Testing nine moments of four fermion modes

The c are fermion operators, and n = c†c. Does any state have these means?
  (a) ⟨n₁⟩ = 0.42, ⟨n₂⟩ = 0.42, ⟨n₃⟩ = 0.82, ⟨n₁n₂⟩ = 0.02, ⟨n₂n₄⟩ = 0.08, ⟨n₃n₄⟩ = 0.18, ⟨c†₂c₃⟩ = 0.04, ⟨n₄c†₂c₃⟩ = 0.12, ⟨c†₁c†₄c₃c₂⟩ = −0.16
  (b) ⟨n₁⟩ = 0.44, ⟨n₂⟩ = 0.54, ⟨n₃⟩ = 0.56, ⟨n₁n₂⟩ = 0.04, ⟨n₂n₄⟩ = 0.04, ⟨n₃n₄⟩ = 0.16, ⟨c†₂c₃⟩ = 0.36, ⟨n₄c†₂c₃⟩ = −0.08, ⟨c†₁c†₄c₃c₂⟩ = −0.14
  (c) ⟨n₁⟩ = 0.2, ⟨n₂⟩ = 0.8, ⟨n₃⟩ = 0.5, ⟨n₁n₂⟩ = 0.1, ⟨n₂n₄⟩ = 0.4, ⟨n₃n₄⟩ = 0.1, ⟨c†₂c₃⟩ = 0, ⟨n₄c†₂c₃⟩ = 0.2, ⟨c†₁c†₄c₃c₂⟩ = −0.2
  (d) ⟨n₁⟩ = 0.6, ⟨n₂⟩ = 0.55, ⟨n₃⟩ = 0.3, ⟨n₁n₂⟩ = 0.05, ⟨n₂n₄⟩ = 0.45, ⟨n₃n₄⟩ = 0, ⟨c†₂c₃⟩ = 0.15, ⟨n₄c†₂c₃⟩ = 0, ⟨c†₁c†₄c₃c₂⟩ = −0.3

(a) For A = x₁·c†₂c₁ + x₂·c†₄c₂ + x₃·c†₄c₃ with real x, every state has ⟨A†A⟩ = xᵀMx ≥ 0 (the G condition). Here Mᵢⱼ is the real part of ⟨Oᵢ†Oⱼ⟩, for the operators O in A. The given means are real, so the adjoint of each operator has the same mean:
  M₁₁ = ⟨n₁⟩ − ⟨n₁n₂⟩; M₁₂ = 0; M₁₃ = ⟨c†₁c†₄c₃c₂⟩
  M₂₂ = ⟨n₂⟩ − ⟨n₂n₄⟩; M₂₃ = ⟨c†₂c₃⟩ − ⟨n₄c†₂c₃⟩
  M₃₃ = ⟨n₃⟩ − ⟨n₃n₄⟩
With the given numbers, M = [[0.4, 0, −0.16], [0, 0.34, −0.08], [−0.16, −0.08, 0.64]]. No principal 2 × 2 minor is negative. Completing squares,
  50xᵀMx = (4/5)(5x₁ − 2x₃)² + (1/17)(17x₂ − 4x₃)² + (2368/85)x₃².

No square has a negative coefficient, which proves nothing by itself. But the means are those of −|1100⟩ + 4|1010⟩ − 2|1001⟩ + 4|0110⟩ + 2|0101⟩ + 3|0011⟩ (created in the order of the modes), of squared norm 50.

(b) With the given numbers, M = [[0.4, 0, −0.14], [0, 0.5, 0.44], [−0.14, 0.44, 0.4]]. Completing squares,
  50xᵀMx = (1/20)(20x₁ − 7x₃)² + (1/25)(25x₂ + 22x₃)² − (181/100)x₃².

The squared forms are independent, so a negative coefficient makes xᵀMx negative for some x, and no state has these means. For example, A = c†₂c₁ − 2c†₄c₂ + 2c†₄c₃ demands ⟨n₁⟩ + 4⟨n₂⟩ + 4⟨n₃⟩ − 8⟨c†₂c₃⟩ − ⟨n₁n₂⟩ − 4⟨n₂n₄⟩ − 4⟨n₃n₄⟩ + 8⟨n₄c†₂c₃⟩ + 4⟨c†₁c†₄c₃c₂⟩ ≥ 0, but 0.44 + 4·0.54 + 4·0.56 − 8·0.36 − 0.04 − 4·0.04 − 4·0.16 + 8·(−0.08) + 4·(−0.14) = −0.08.

(c) With the given numbers, M = [[0.1, 0, −0.2], [0, 0.4, −0.2], [−0.2, −0.2, 0.4]]. Completing squares,
  10xᵀMx = (x₁ − 2x₃)² + (2x₂ − x₃)² − x₃².

No state has these means: A = 3c†₂c₁ + c†₄c₂ + 2c†₄c₃ demands 9⟨n₁⟩ + ⟨n₂⟩ + 4⟨n₃⟩ + 4⟨c†₂c₃⟩ − 9⟨n₁n₂⟩ − ⟨n₂n₄⟩ − 4⟨n₃n₄⟩ − 4⟨n₄c†₂c₃⟩ + 12⟨c†₁c†₄c₃c₂⟩ ≥ 0, but 9·0.2 + 0.8 + 4·0.5 − 9·0.1 − 0.4 − 4·0.1 − 4·0.2 + 12·(−0.2) = −0.3.

(d) With the given numbers, M = [[0.55, 0, −0.3], [0, 0.1, 0.15], [−0.3, 0.15, 0.3]]. Completing squares,
  20xᵀMx = (1/2)(2x₂ + 3x₃)² + (3/2)(−4x₁ + x₃)² − 13x₁².

No state has these means: A = c†₂c₁ − 2c†₄c₂ + 2c†₄c₃ demands ⟨n₁⟩ + 4⟨n₂⟩ + 4⟨n₃⟩ − 8⟨c†₂c₃⟩ − ⟨n₁n₂⟩ − 4⟨n₂n₄⟩ − 4⟨n₃n₄⟩ + 8⟨n₄c†₂c₃⟩ + 4⟨c†₁c†₄c₃c₂⟩ ≥ 0, but 0.6 + 4·0.55 + 4·0.3 − 8·0.15 − 0.05 − 4·0.45 + 4·(−0.3) = −0.25.